Both bounds from the moments of r₁₂: masses 4/3 and 1 with the repulsion e^(−r/2)/(2r)

In the 3D continuum, two particles around a fixed centre have, in scaled units,
H = 3p₁²/8 + p₂²/2 − 1/r₁ − 1/r₂ + V, with V = e^(−r₁₂/2)/(2r₁₂).
Bound the lowest energy E.

Final and intermediate bounds are rounded outwards (lower ones down, upper ones up), with their terms rounded in the safe direction and Δ down. Gaps come from the printed bounds.

1. The bare state. Without V the ground state is φ = exp(−4r₁/3 − r₂), at −7/6, and the next level is 3/8 higher. That alone gives E ≥ −1.1667. Convolving the two clouds gives u = r₁₂ the density −(18432u/343 − 1024u²/49)e^(−2u) + (18432u/343 + 768u²/49)e^(−8u/3), so
⟨u⟩ = 5295/2744, ⟨u²⟩ = 75/16, ⟨u³⟩ ≈ 13.6750, ⟨u⁴⟩ = 23805/512;
⟨ue^(u/2)⟩ ≈ 7.75721, ⟨u²e^(u/2)⟩ ≈ 24.8674, ⟨u³e^(u/2)⟩ ≈ 95.5125, ⟨u⁴e^(u/2)⟩ ≈ 427.190, ⟨u⁵e^(u/2)⟩ ≈ 2180.41;
⟨e^(−u/2)/u⟩ ≈ 0.381406, ⟨e^(−u/2)⟩ ≈ 0.422958, ⟨ue^(−u/2)⟩ ≈ 0.651271, ⟨u²e^(−u/2)⟩ ≈ 1.26952, ⟨u³e^(−u/2)⟩ ≈ 2.98065.

2. Lower bounds. For any f(u), write ⟨f⟩φ as fφ plus a part orthogonal to φ. A state's overlap with the first is limited by its ⟨V⟩, and with the second by its excitation energy, through Cauchy–Schwarz. So E ≥ −7/6 + Δ whenever 0 < Δ < 3/8 and ⟨f⟩²/Δ ≥ ⟨f²/V⟩ + Var f/(3/8 − Δ).
f = 1 is Bazley's choice: ⟨1/V⟩ ≤ 15.515 allows Δ = 0.0644, so E ≥ −1.1023.
f = 1 − 0.2u: f² = 1 − 0.4u + 0.04u², ⟨f⟩ ≥ 0.61406, ⟨f²/V⟩ ≤ 3.2615 and Var f ≤ 0.03856. As 0.61406²/0.1106 ≥ 3.2615 + 0.03856/(3/8 − 0.1106), E ≥ −1.0561.
f = 1 − 0.36u + 0.031u²: f² = 1 − 0.72u + 0.1916u² − 0.02232u³ + 0.000961u⁴, ⟨f⟩ ≥ 0.45063, ⟨f²/V⟩ ≤ 1.4268 and Var f ≤ 0.04516. As 0.45063²/0.1262 ≥ 1.4268 + 0.04516/(3/8 − 0.1262), E ≥ −1.0405.

3. Upper bounds. The trial state g(u)φ lies ⟨(7/8)g′² + Vg²⟩/⟨g²⟩ above −7/6.
g = 1: E ≤ −7/6 + 0.19071 ≤ −0.9759.
g = 1 + 0.25u: g² = 1 + 0.5u + 0.0625u² and g′² = 0.0625, so E ≤ −7/6 + (0.05469 + 0.31680)/2.2578 ≤ −1.0021.
A quadratic term would gain less than 0.0003 (uncertified).

Result: −1.0405 ≤ E ≤ −1.0021. Relative to the trial energy's rise above step 1, 0.1646, the gaps are 60.9% (constant f), 32.8% (linear f) and 23.3% (quadratic f).

Second case. Two particles around a fixed centre have, in scaled units,
H = 3p₁²/8 + p₂²/2 − 1/r₁ − 1/r₂ + V, with V = e^(−r₁₂/2)/(3r₁₂).

1. The bare state. Without V the ground state is φ = exp(−4r₁/3 − r₂), at −7/6, and the next level is 3/8 higher. That alone gives E ≥ −1.16667. Convolving the two clouds gives u = r₁₂ the density −(18432u/343 − 1024u²/49)e^(−2u) + (18432u/343 + 768u²/49)e^(−8u/3), so
⟨u⟩ = 5295/2744, ⟨u²⟩ = 75/16, ⟨u³⟩ ≈ 13.6750, ⟨u⁴⟩ = 23805/512;
⟨ue^(u/2)⟩ ≈ 7.75721, ⟨u²e^(u/2)⟩ ≈ 24.8674, ⟨u³e^(u/2)⟩ ≈ 95.5125, ⟨u⁴e^(u/2)⟩ ≈ 427.190, ⟨u⁵e^(u/2)⟩ ≈ 2180.41;
⟨e^(−u/2)/u⟩ ≈ 0.381406, ⟨e^(−u/2)⟩ ≈ 0.422958, ⟨ue^(−u/2)⟩ ≈ 0.651271, ⟨u²e^(−u/2)⟩ ≈ 1.26952, ⟨u³e^(−u/2)⟩ ≈ 2.98065.

2. Lower bounds. Now E ≥ −7/6 + Δ whenever 0 < Δ < 3/8 and ⟨f⟩²/Δ ≥ ⟨f²/V⟩ + Var f/(3/8 − Δ).
f = 1 is Bazley's choice: ⟨1/V⟩ ≤ 23.272 allows Δ = 0.04297, so E ≥ −1.12370.
f = 1 − 0.2u: f² = 1 − 0.4u + 0.04u², ⟨f⟩ ≥ 0.61406, ⟨f²/V⟩ ≤ 4.8923 and Var f ≤ 0.03856. As 0.61406²/0.07510 ≥ 4.8923 + 0.03856/(3/8 − 0.07510), E ≥ −1.09157.
f = 1 − 0.38u + 0.035u²: f² = 1 − 0.76u + 0.2144u² − 0.0266u³ + 0.001225u⁴, ⟨f⟩ ≥ 0.43078, ⟨f²/V⟩ ≤ 1.9309 and Var f ≤ 0.04608. As 0.43078²/0.08871 ≥ 1.9309 + 0.04608/(3/8 − 0.08871), E ≥ −1.07796.

3. Upper bounds. The trial state g(u)φ lies ⟨(7/8)g′² + Vg²⟩/⟨g²⟩ above −7/6.
g = 1: E ≤ −7/6 + 0.12714 ≤ −1.03952.
g = 1 + 0.15u: g² = 1 + 0.3u + 0.0225u² and g′² = 0.0225, so E ≤ −7/6 + (0.01969 + 0.17432)/1.6843 ≤ −1.05147.
A quadratic term would gain less than 0.0002 (uncertified).

Result: −1.07796 ≤ E ≤ −1.05147. Relative to the trial energy's rise above step 1, 0.1152, the gaps are 62.7% (constant f), 34.8% (linear f) and 23.0% (quadratic f).

Third case. Two particles around a fixed centre have, in scaled units,
H = 3p₁²/8 + p₂²/2 − 1/r₁ − 1/r₂ + V, with V = e^(−r₁₂/2)/(4r₁₂).

1. The bare state. Without V the ground state is φ = exp(−4r₁/3 − r₂), at −7/6, and the next level is 3/8 higher. That alone gives E ≥ −1.16667. Convolving the two clouds gives u = r₁₂ the density −(18432u/343 − 1024u²/49)e^(−2u) + (18432u/343 + 768u²/49)e^(−8u/3), so
⟨u⟩ = 5295/2744, ⟨u²⟩ = 75/16, ⟨u³⟩ ≈ 13.67500, ⟨u⁴⟩ = 23805/512;
⟨ue^(u/2)⟩ ≈ 7.757213, ⟨u²e^(u/2)⟩ ≈ 24.86742, ⟨u³e^(u/2)⟩ ≈ 95.51246, ⟨u⁴e^(u/2)⟩ ≈ 427.1897, ⟨u⁵e^(u/2)⟩ ≈ 2180.409;
⟨e^(−u/2)/u⟩ ≈ 0.3814064, ⟨e^(−u/2)⟩ ≈ 0.4229577, ⟨ue^(−u/2)⟩ ≈ 0.6512706, ⟨u²e^(−u/2)⟩ ≈ 1.269516, ⟨u³e^(−u/2)⟩ ≈ 2.980652.

2. Lower bounds. Now E ≥ −7/6 + Δ whenever 0 < Δ < 3/8 and ⟨f⟩²/Δ ≥ ⟨f²/V⟩ + Var f/(3/8 − Δ).
f = 1 is Bazley's choice: ⟨1/V⟩ ≤ 31.029 allows Δ = 0.03222, so E ≥ −1.13445.
f = 1 − 0.2u: f² = 1 − 0.4u + 0.04u², ⟨f⟩ ≥ 0.61406, ⟨f²/V⟩ ≤ 6.5230 and Var f ≤ 0.03856. As 0.61406²/0.05675 ≥ 6.5230 + 0.03856/(3/8 − 0.05675), E ≥ −1.10992.
f = 1 − 0.39u + 0.036u²: f² = 1 − 0.78u + 0.2241u² − 0.02808u³ + 0.001296u⁴, ⟨f⟩ ≥ 0.41618, ⟨f²/V⟩ ≤ 2.3812 and Var f ≤ 0.04839. As 0.41618²/0.06821 ≥ 2.3812 + 0.04839/(3/8 − 0.06821), E ≥ −1.09846.

3. Upper bounds. The trial state g(u)φ lies ⟨(7/8)g′² + Vg²⟩/⟨g²⟩ above −7/6.
g = 1: E ≤ −7/6 + 0.095352 ≤ −1.07131.
g = 1 + 0.1u: g² = 1 + 0.2u + 0.01u² and g′² = 0.01, so E ≤ −7/6 + (0.00875 + 0.11813)/1.4328 ≤ −1.07811.
A quadratic term would gain less than 0.0002 (uncertified).

Result: −1.09846 ≤ E ≤ −1.07811. Relative to the trial energy's rise above step 1, 0.08856, the gaps are 63.6% (constant f), 35.9% (linear f) and 23.0% (quadratic f).